Traces of powers of H for the cluster model in a field on a star with three arms

Each site has a spin ½ with Pauli matrices X, Y, Z, and a string is a product of these. From symmetries and four moments of the spectrum, bound the lowest eigenvalue E₀ of
  (a) H = −X₁Z₂Z₃Z₄ − Z₁X₂ − Z₁X₃ − Z₁X₄ − 2Y₁ − 2Y₂ − 2Y₃ − 2Y₄
  (b) H = −3X₁Z₂Z₃Z₄ − 2Z₁X₂ − 2Z₁X₃ − 2Z₁X₄ − 2Y₁ − Y₂ − Y₃ − Y₄

Bounds are rounded outwards (lower ones down, upper ones up). Percentages come from the rounded numbers as printed.

(a) Let τ be the trace divided by 16, which picks out the constant term. Then τ(H) = 0 and τ(H²) = 1 + 1 + 1 + 1 + 4 + 4 + 4 + 4 = 20. The commuting pairs give
  2(−X₁Z₂Z₃Z₄)(−Z₁X₂) = 2Y₁Y₂Z₃Z₄
  2(−X₁Z₂Z₃Z₄)(−Z₁X₃) = 2Y₁Z₂Y₃Z₄
  2(−X₁Z₂Z₃Z₄)(−Z₁X₄) = 2Y₁Z₂Z₃Y₄
  2(−Z₁X₂)(−Z₁X₃) = 2X₂X₃
  2(−Z₁X₂)(−Z₁X₄) = 2X₂X₄
  2(−Z₁X₂)(−2Y₃) = 4Z₁X₂Y₃
  2(−Z₁X₂)(−2Y₄) = 4Z₁X₂Y₄
  2(−Z₁X₃)(−Z₁X₄) = 2X₃X₄
  2(−Z₁X₃)(−2Y₂) = 4Z₁Y₂X₃
  2(−Z₁X₃)(−2Y₄) = 4Z₁X₃Y₄
  2(−Z₁X₄)(−2Y₂) = 4Z₁Y₂X₄
  2(−Z₁X₄)(−2Y₃) = 4Z₁Y₃X₄
  2(−2Y₁)(−2Y₂) = 8Y₁Y₂
  2(−2Y₁)(−2Y₃) = 8Y₁Y₃
  2(−2Y₁)(−2Y₄) = 8Y₁Y₄
  2(−2Y₂)(−2Y₃) = 8Y₂Y₃
  2(−2Y₂)(−2Y₄) = 8Y₂Y₄
  2(−2Y₃)(−2Y₄) = 8Y₃Y₄
so H² = 20 + 2Y₁Y₂Z₃Z₄ + 2Y₁Z₂Y₃Z₄ + 2Y₁Z₂Z₃Y₄ + 2X₂X₃ + 2X₂X₄ + 4Z₁X₂Y₃ + 4Z₁X₂Y₄ + 2X₃X₄ + 4Z₁Y₂X₃ + 4Z₁X₃Y₄ + 4Z₁Y₂X₄ + 4Z₁Y₃X₄ + 8Y₁Y₂ + 8Y₁Y₃ + 8Y₁Y₄ + 8Y₂Y₃ + 8Y₂Y₄ + 8Y₃Y₄. Pairing equal strings, τ(H³) = 0 and τ(H⁴) = 20² + 2² + 2² + 2² + 2² + 2² + 4² + 4² + 2² + 4² + 4² + 4² + 4² + 8² + 8² + 8² + 8² + 8² + 8² = 904.

By Samuelson's inequality, a value taken by a fraction w of a list is within √(variance·(1/w − 1)) of its mean. With w = 1/16, E₀ ≥ −√(20·15) = −10√3 ≥ −17.3206.

The string X₁X₂X₃X₄ anticommutes with every term, so −E₀ is a level of equal multiplicity, and E₀² fills at least 1/8 of the spectrum of H². For H², the variance is τ(H⁴) − τ(H²)². Here the mean is 20 and the variance is 904 − 400 = 504. So E₀² ≤ 20 + √(504·7) = 20 + 42√2, and E₀ ≥ −8.9105.

The best mixed state proportional to (H − b)² has as its energy the lower root of τ(H²)x² − τ(H³)x − τ(H²)². From 20x² − 400 = 0, E₀ ≤ −2√5 ≤ −4.4721. To do better, start from the state with Y₁ = Y₂ = Y₃ = Y₄ = 1. With c = cos θ and s = sin θ, U = exp(iθG/2) has U†PU = cP + i·sPG if P anticommutes with G. Apply U in turn for
  G = Z₁Z₃, c₁ = 24/25, s₁ = 7/25
  G = Z₁Z₄, c₂ = 24/25, s₂ = 7/25
  G = Z₁Z₂, c₃ = 24/25, s₃ = 7/25
Only products of the fixed strings have nonzero means in the starting state, so ⟨X₁Z₂Z₃Z₄⟩ = −s₁s₂s₃ = −343/15625, ⟨Z₁X₂⟩ = s₃ = 7/25, ⟨Z₁X₃⟩ = s₁ = 7/25, ⟨Z₁X₄⟩ = s₂ = 7/25, ⟨Y₁⟩ = c₁c₂c₃ = 13824/15625, ⟨Y₂⟩ = c₃ = 24/25, ⟨Y₃⟩ = c₁ = 24/25, ⟨Y₄⟩ = c₂ = 24/25. This gives ⟨H⟩ = 343/15625 − 7/25 − 7/25 − 7/25 − 2·(13824/15625) − 2·(24/25) − 2·(24/25) − 2·(24/25) ≤ −8.3475.

Hence −8.9105 ≤ E₀ ≤ −8.3475, a gap of 6.7% of the trial energy's depth below the spectrum's mean (at 0). Numerically (uncertified) E₀ ≈ −8.4185, so the lower bound has 87% of the slack.

(b) Here τ(H²) = 9 + 4 + 4 + 4 + 4 + 1 + 1 + 1 = 28. The commuting pairs give
  2(−3X₁Z₂Z₃Z₄)(−2Z₁X₂) = 12Y₁Y₂Z₃Z₄
  2(−3X₁Z₂Z₃Z₄)(−2Z₁X₃) = 12Y₁Z₂Y₃Z₄
  2(−3X₁Z₂Z₃Z₄)(−2Z₁X₄) = 12Y₁Z₂Z₃Y₄
  2(−2Z₁X₂)(−2Z₁X₃) = 8X₂X₃
  2(−2Z₁X₂)(−2Z₁X₄) = 8X₂X₄
  2(−2Z₁X₂)(−Y₃) = 4Z₁X₂Y₃
  2(−2Z₁X₂)(−Y₄) = 4Z₁X₂Y₄
  2(−2Z₁X₃)(−2Z₁X₄) = 8X₃X₄
  2(−2Z₁X₃)(−Y₂) = 4Z₁Y₂X₃
  2(−2Z₁X₃)(−Y₄) = 4Z₁X₃Y₄
  2(−2Z₁X₄)(−Y₂) = 4Z₁Y₂X₄
  2(−2Z₁X₄)(−Y₃) = 4Z₁Y₃X₄
  2(−2Y₁)(−Y₂) = 4Y₁Y₂
  2(−2Y₁)(−Y₃) = 4Y₁Y₃
  2(−2Y₁)(−Y₄) = 4Y₁Y₄
  2(−Y₂)(−Y₃) = 2Y₂Y₃
  2(−Y₂)(−Y₄) = 2Y₂Y₄
  2(−Y₃)(−Y₄) = 2Y₃Y₄
so H² = 28 + 12Y₁Y₂Z₃Z₄ + 12Y₁Z₂Y₃Z₄ + 12Y₁Z₂Z₃Y₄ + 8X₂X₃ + 8X₂X₄ + 4Z₁X₂Y₃ + 4Z₁X₂Y₄ + 8X₃X₄ + 4Z₁Y₂X₃ + 4Z₁X₃Y₄ + 4Z₁Y₂X₄ + 4Z₁Y₃X₄ + 4Y₁Y₂ + 4Y₁Y₃ + 4Y₁Y₄ + 2Y₂Y₃ + 2Y₂Y₄ + 2Y₃Y₄. Pairing equal strings, τ(H³) = 0 and τ(H⁴) = 28² + 12² + 12² + 12² + 8² + 8² + 4² + 4² + 8² + 4² + 4² + 4² + 4² + 4² + 4² + 4² + 2² + 2² + 2² = 1564.

With w = 1/16, E₀ ≥ −√(28·15) = −2√105 ≥ −20.4940.

The string X₁X₂X₃X₄ anticommutes with every term, so E₀² fills at least 1/8 of the spectrum of H². Here the mean is 28 and the variance is 1564 − 784 = 780. So E₀² ≤ 28 + √(780·7) = 28 + 2√1365, and E₀ ≥ −10.0942.

From 28x² − 784 = 0, E₀ ≤ −2√7 ≤ −5.2915. To do better, start from the state with Z₁X₂ = Z₁X₃ = Z₁X₄ = X₁Z₂Z₃Z₄ = 1. Apply U in turn for
  G = X₁X₂, c₁ = 40/41, s₁ = 9/41
  G = X₁X₂Z₃Z₄, c₂ = 40/41, s₂ = 9/41
  G = X₁Z₂Z₃X₄, c₃ = 40/41, s₃ = 9/41
  G = X₁Z₂X₃Z₄, c₄ = 40/41, s₄ = 9/41
Then ⟨X₁Z₂Z₃Z₄⟩ = c₁c₂c₃c₄ − s₁s₂s₃s₄ = 1519/1681, ⟨Z₁X₂⟩ = c₁c₂ = 1600/1681, ⟨Z₁X₃⟩ = c₁c₄ = 1600/1681, ⟨Z₁X₄⟩ = c₁c₃ = 1600/1681, ⟨Y₁⟩ = s₁c₂c₃c₄ + c₁s₂s₃s₄ = 360/1681, ⟨Y₂⟩ = c₁s₂c₃c₄ + s₁c₂s₃s₄ = 360/1681, ⟨Y₃⟩ = s₁s₂s₃c₄ + c₁c₂c₃s₄ = 360/1681, ⟨Y₄⟩ = c₁c₂s₃c₄ + s₁s₂c₃s₄ = 360/1681. This gives ⟨H⟩ = −3·(1519/1681) − 2·(1600/1681) − 2·(1600/1681) − 2·(1600/1681) − 2·(360/1681) − 360/1681 − 360/1681 − 360/1681 ≤ −9.4925.

Hence −10.0942 ≤ E₀ ≤ −9.4925, a gap of 6.3% of the trial energy's depth below the spectrum's mean (at 0). Numerically E₀ ≈ −9.5059, so the lower bound has 98% of the slack.